Weighted clusters for the SU(3) Heisenberg model on a seven-coordinated tetragonal net, J = (0.5, 0.4, 1)

SU(3) spins, each with three colours, sit on an infinite seven-coordinated tetragonal net. Its 3D cell has four sites (A1 to A4), and A2(0,1,0) is A2 shifted by (0,1,0) cells. Each cell's 14 bonds form three symmetry classes:
class 1, J₁ = 0.5: A1–A2(0,1,0), A1–A2(1,1,0), A3–A4(0,0,−1), A3–A4(1,0,−1) (making chains)
class 2, J₂ = 0.4: A1–A3, A1–A3(−1,0,0), A1–A4, A1–A4(−1,0,0), A2–A3, A2–A3(−1,0,0), A2–A4, A2–A4(−1,0,0) (making one-dimensional strands)
class 3, J₃ = 1: A1–A2, A3–A4 (making dimers)
H = Σ J Pᵢⱼ counts each bond once. Pᵢⱼ swaps two sites' colours. Bound the ground-state energy per site, e.

Bounds are rounded outwards (lower ones down, upper ones up). Unless stated otherwise, gaps and percentages come from the printed numbers.

Let p₁, p₂, p₃ be the means of ⟨P⟩ over each class. Then e = 0.5 p₁ + 0.8 p₂ + 0.5 p₃. The contents of Young diagrams with at most three rows show p₃ ≥ −1 on a bond, 2p₁ + p₂ + p₃ ≥ −2 on a four-arm star (A1, A2, A3, A2(0,1,0), A2(1,1,0)) and 2p₁ + 4p₂ + p₃ ≥ −2 on a seven-arm star (A1, A2, A3, A4, A2(0,1,0), A3(−1,0,0), A4(−1,0,0), A2(1,1,0)). Multiplying by 0.25, 1/15 and 11/60 and summing gives e ≥ −0.7500.

Any state bounds e from above. These repeat a unit along the given cell vectors, perhaps with commuting or disjoint gates on top, so that interval arithmetic can evaluate them on the infinite lattice.
optimized unit | repeated by | e ≤
eight unentangled spins | (1,1,−1) (1,0,0) (0,1,1) | 0.1429
four 6-site clusters | (3,0,0) (1,1,−1) (0,1,1) | −0.2492
four 6-site clusters joined by eight 3-site gates | (3,0,0) (1,1,−1) (0,1,1) | −0.2611

For Anderson's cluster bound, spread one cell's total couplings, 2 for p₁, 3.2 for p₂ and 2 for p₃, over the matching terms in a cluster, to make an operator W. Averaged over its symmetry copies, ⟨W⟩ = 4e in the ground state, so e ≥ λ/4 for its lowest eigenvalue λ. The weights can be tuned, and other terms added with weights that cancel over equivalent places, since neither changes that average. These are five of 38 clusters tried with tuned weights, each the best trade-off of bound and simplicity in its size range, except III, picked as a weaker contrast:
I, A1 with four of its seven neighbours and one further site: A1, A2, A3(−1,0,0), A4(−1,0,0), A2(0,1,0), A1(−1,0,0)
II, a triangle with five of its eleven neighbours: A1, A2, A4, A3, A4(−1,0,0), A3(−1,0,0), A3(−1,0,1), A3(0,0,1)
III, a tetrahedron with four of its twelve neighbours: A1, A2, A3, A4, A2(0,1,0), A3(0,0,1), A1(−1,−1,0), A4(1,0,−1)
IV, a square with five of its 16 neighbours: A1, A3, A4(0,0,−1), A3(−1,0,0), A2, A4, A4(−1,0,0), A2(0,1,0), A2(1,1,0)
V, a square with seven of its 16 neighbours: A1, A3, A4(0,0,−1), A3(−1,0,0), A2, A4, A4(−1,0,0), A1(1,0,0), A1(−1,0,0), A2(0,1,0), A2(1,1,0)

The table has certified lower bounds on e, with the number of free weights in brackets. The gap is from a row's best bound to the best trial state's energy, relative to 0.8611, that state's depth below the infinite-temperature energy 0.6.
cluster | sites | bonds by class | equal weights | tuned weights | added pair terms | added three-site terms | gap | seconds
I | 6 | 2+6+2 | −0.9644 | −0.7288 (4) | none free | −0.7088 (8) | 52% | 0.3
II | 8 | 3+8+3 | −0.6795 | −0.5999 (7) | −0.5971 (12) | −0.5804 (29) | 37% | 1
III | 8 | 4+4+2 | −0.6496 | none free | none free | none free | 45% | <0.1
IV | 9 | 4+8+3 | −0.7523 | −0.5471 (5) | −0.5419 (12) | −0.5367 (36) | 32% | 3
V | 11 | 6+12+3 | −0.7592 | −0.5469 (8) | −0.5401 (19) | not run | 32% | 22
On IV, tuned weights close 42% of the gap from −0.7523, added pair terms 1.1% and added three-site terms 1.1%.

Number the sites of IV from 1 to 9. Each row's terms share its weight evenly.
for | terms | equal weight | mean in a ground state of that W | tuned weight
p₁ | 1–8, 1–9 | 1 | −0.937 | 1.99
p₁ | 2–3, 3–4 | 1 | −0.564 | 0.01
p₂ | 1–2, 1–4 | 0.8 | 0.260 | 1.05
p₂ | 1–6, 1–7 | 0.8 | 0.261 | 1.05
p₂ | 2–5, 4–5 | 0.8 | −0.378 | 0.55
p₂ | 5–6, 5–7 | 0.8 | −0.574 | 0.55
p₃ | 1–5 | 2/3 | 0.210 | 1.61
p₃ | 2–6, 4–7 | 4/3 | −0.977 | 0.39
Equal weights let p₂ be −0.574 on 5–6 but 0.261 on the equivalent 1–6. Tuning gives these two terms the weights 0.28 and 0.53, and both means become 0.174 in a mixture of the tuned W's lowest states. For the Young diagrams [4,3,2], [5,2,2], [3,3,3], [5,3,1], [4,4,1], W's lowest levels are −2.1885, −2.1876, −2.1865, −2.1849, −2.1794, and no other sector goes below the least of them. With these rounded weights, interval Cholesky factorization proves W ≥ −2.1885, so e ≥ −0.5472. The table's −0.5471 comes from a separate certificate, with the weights tuned to seven decimals.

That optimum still tells apart operators that the lattice makes equivalent. Added terms equalize the sets (a), (b) and (c) in turn, each the best of up to four tried, using six of the seven further free weights.
set | added terms | mean just before its turn | weight
(a) | P on 2–4 | 0.454 | −0.019
(a) | P on 6–7 | 0.456 | −0.054
(a) | P on 8–9 | 0.767 | 0.073
(b) | P on 1–3 | 0.620 | 0.233
(b) | P on 2–9, 4–8 | 0.467 | −0.13
(b) | P on 3–5 | 0.402 | 0.027
(b) | P on 6–9, 7–8 | 0.471 | −0.13
(c) | P on 3–6, 3–7 | −0.131 | 0.045
(c) | P on 5–8, 5–9 | −0.240 | −0.045
The eight earlier weights are now 1.867, 0.133, 1.156, 1.146, 0.461, 0.437, 1.516, 0.484. With this rounding, W ≥ −2.1680, so e ≥ −0.5420, a gain of 0.0052. With unrounded weights, the three steps bring 27%, 58% and 15% of the gain. The table's −0.5419 comes from a separate certificate, with all twelve free weights tuned to seven decimals.

The best lower bound is the table's entry for IV with added three-site terms, whose certificate isn't printed. So −0.5367 ≤ e ≤ −0.2611, which is 0.4040 to 0.6796 below the unentangled state's 0.1429.
uncertified mean | optimum of cluster IV | best trial state | difference × coefficient in e
p₁ | −0.4352 | 0.2153 | 0.3253
p₂ | 0.1766 | 0.1463 | −0.0242
p₃ | −0.9208 | −0.9717 | −0.0255
The last column adds up to 0.2756, which is cluster IV's gap.

Retuning cluster IV, without added terms, at other values of J₁ gives these bounds, beside its uncertified means:
J₁ | e ≥ | p₁ | p₂ | p₃
−0.1 | −0.5398 | 0.46 | 0.002 | −0.99
0.1 | −0.4739 | 0.19 | 0.002 | −0.99
0.3 | −0.4724 | −0.23 | 0.09 | −0.94
0.7 | −0.6423 | −0.50 | 0.17 | −0.86
0.9 | −0.7470 | −0.59 | 0.15 | −0.66
1.3 | −1.0492 | −0.83 | 0.17 | −0.21
Used as a trial state at another J₁, the original ground state has energy e + (p₁)(J₁ − 0.5), which can't be below that row's bound. Since e ≤ −0.2611, J₁ = 1.3 gives p₁ ≥ (−1.0492 + 0.2611)/0.8 ≥ −0.986 and J₁ = −0.1 gives p₁ ≤ (−0.5398 + 0.2611)/(−0.6) ≤ 0.465.